Error bounds on the C3–C4 π bond order in the pentadienyl radical

The pentadienyl radical, C₅H₇, is the planar all-trans zigzag CH₂–CH–CH–CH–CH₂, numbered 1 to 5 in that order. Its chain bonds lie in the yz plane at ±30° to +y, with the even atoms towards +z, and all its angles are 120°. Its bonds, and their symmetric copies, are C1–C2 = 1.37, C2–C3 = 1.42 and C–H = 1.09 Å. Ĥ is the Coulomb Hamiltonian of 5 π electrons (32 more are frozen) in 5 orbitals: π₁² π₂² π₃¹ of Hartree–Fock (ROHF) in cc-pVDZ, and the 2 virtual π combinations closest to the STO-3G space. Its rounded integrals define a finite-basis problem, not the continuum one. Energies are in mEh, with totals counted from E(ROHF) = −193.351 Eh. The spin-averaged Fock levels are π₁ −445 (25% each on C2 and C4), π₂ −360 (26% each on C1 and C5), π₃ −97 (57% on C3), π₄ 272 (26% each on C2 and C4) and π₅ 390 (25% each on C2 and C4). Percentages are uncertified weights of orbitals on atoms and, below, of vectors in excitations i → a of the ROHF determinant (only the largest are listed).

ψ is the lowest of 39 ²B₁ states (in C₂v), and A is the C3–C4 π bond order, ½(u†v + v†u) summed over spin, for their atomic p_x orbitals u and v, averaged over its C₂v images. Operators are projected on these states. Atomic orbitals are the valence STO-3G functions, projected on the active orbitals and Löwdin-orthogonalized. Enclose ⟨A⟩ in ψ from the means E, a and standard deviations σ, Δ of Ĥ, A in trial states φ: Ritz vectors in the Hartree–Fock determinant's Krylov spaces. A sharp floor under the second level may be used. Bounds are rounded outwards. Widths are taken from the printed bounds; other table entries, intermediate steps and diagnostics use unrounded values.

As an exception, ratios quoted in the text come from the printed numbers. Bounds on sin θ are rounded up, and the worst-case cos θ down.

The one-electron matrix of A has the rounded eigenvalues −0.354, 0 (×3), 0.354. Filling the unrounded ones from either end with 3 up spins and 2 down spins gives A₋ = −0.71 ≤ A ≤ A₊ = 0.71. Shell by shell, ROHF gives 2×0.2263 (π₁) + 0.0140 (π₃) ≈ 0.467. The determinant's Δ² = 0.190² (π₁ → π₃) + 0.185² (π₃ → π₅) + … ≈ 0.265², and its σ² = 196² is 27% π₁ π₂ → π₄ π₅, 15% π₁ → π₅ and 14% π₂² → π₄². The second ²B₁ level (53% π₁ → π₃), rounded down, is β = 121. A verified Cholesky factorization of Ĥ − β plus a rank-one term proves that only ψ lies below it (this step needs the whole matrix, and is not timed below).

Write ψ = φ cos θ + χ sin θ, with χ ⊥ φ. Any admixture of levels above β adds to the spread of φ's energy, so (Temple, Eckart) tan θ ≤ σ/(β − E), which for Krylov 2 is 76.51/(121 + 53.3): at worst, sin θ = 0.4020 and cos θ = 0.9156. If B ⪰ 0 has mean b in φ, Cauchy–Schwarz gives ⟨B⟩ ≥ ⟨ψ|B|φ⟩²/b ≥ (b cos θ − Δ sin θ)²/b for a positive bracket (Weinhold). Here a = 0.449 and Δ = 0.3170. For B = A + 0.71 the bracket is 1.159×0.9156 − 0.3170×0.4020 = 0.934, so ⟨A⟩ ≥ −0.71 + 0.934²/1.159 ≈ 0.04. For B = 0.71 − A the bracket is 0.261×0.9156 − 0.3170×0.4020 = 0.112, so ⟨A⟩ ≤ 0.71 − 0.112²/0.261 ≈ 0.67.

The same steps for each trial state, with the milliseconds taken to find it, give:
φ | dimension | ms | E | σ | a | Δ | sin θ ≤ | lower | upper
ROHF | 1 | <0.1 | 0.0 | 196 | 0.467 | 0.265 | 0.851 | −0.58 | A₊
Krylov 2 | 2 | 0.2 | −53.3 | 76.5 | 0.449 | 0.317 | 0.402 | 0.04 | 0.67
Krylov 4 | 4 | 0.2 | −61.1 | 19.9 | 0.456 | 0.327 | 0.109 | 0.37 | 0.53
Krylov 6 | 6 | 0.3 | −61.9 | 7.70 | 0.474 | 0.324 | 0.0421 | 0.445 | 0.502
Krylov 8 | 8 | 0.4 | −62.0 | 1.20 | 0.4828 | 0.320 | 0.00654 | 0.4785 | 0.4870
Krylov 12 | 12 | 0.5 | −62.0 | 0.0327 | 0.48309 | 0.320 | 0.000179 | 0.48297 | 0.48321

The ROHF value, 0.466571, is first excluded by Krylov 8, and Krylov 12 proves that correlation in this space raises ⟨A⟩ by 0.01639 to 0.01664. The width at Krylov 12 is 1.5% of 0.0165, the distance from ROHF's 0.4666 to the uncertified true 0.4831.

Diagonalization (uncertified) gives E₀ = −62.02 and ⟨A⟩ = 0.483081, and locates the slack. For some of the trial states, the table compares the bound on sin θ that an exact E₀ would allow with the true value, and then shows what the error χ is made of and how much it changes ⟨A⟩:
φ | E − E₀ | Eckart's √((E − E₀)/(β − E₀)) | true sin θ | χ | cosine of χ and (A − a)φ | linear term, sin 2θ ⟨χ, Aφ⟩ | ⟨A⟩ − a
Krylov 2 | 8.7 | 0.22 | 0.15 | 82% singles | 0.39 | 0.036 | 0.035
Krylov 4 | 0.90 | 0.071 | 0.063 | 82% singles | 0.68 | 0.028 | 0.027
Krylov 6 | 0.099 | 0.024 | 0.016 | 85% singles | 0.82 | 0.0087 | 0.0086
Krylov 8 | 0.0017 | 0.0031 | 0.0017 | 53% singles | 0.27 | 0.00028 | 0.00028

At Krylov 4, the bound on sin θ is 1.7 times the truth: it allows for an error only 183 above E₀, while the root-mean-square excitation is 316.

With Krylov 12's sin θ ≤ 0.000179, other observables are bounded too:
observable | range | ROHF | a | Δ | lower | upper
π population of C1, the number of electrons in its atomic orbital, averaged over its C₂v images | [0, 2] | 1.0286 | 1.01837 | 0.361 | 1.01824 | 1.01851
double occupancy of C4, n↑n↓ in its atomic π orbital, averaged over its C₂v images | [0, 1] | 0.2405 | 0.16890 | 0.264 | 0.16880 | 0.16900

Varying C2–C3, with new orbitals, Krylov 12 gives:
C2–C3 | β − E | σ | sin θ ≤ | range | a | Δ | lower | upper
1.20 Å | 255 | 0.0321 | 0.000126 | [−0.71, 0.71] | 0.60665 | 0.228 | 0.60659 | 0.60671
1.42 Å | 183 | 0.0327 | 0.000179 | [−0.71, 0.71] | 0.48309 | 0.320 | 0.48297 | 0.48321
1.60 Å | 166 | 0.0255 | 0.000154 | [−0.71, 0.71] | 0.33825 | 0.366 | 0.33813 | 0.33836
1.70 Å | 169 | 0.0183 | 0.000109 | [−0.71, 0.71] | 0.26920 | 0.373 | 0.26912 | 0.26929

So ⟨A⟩ falls at each step from 1.20 Å to 1.70 Å.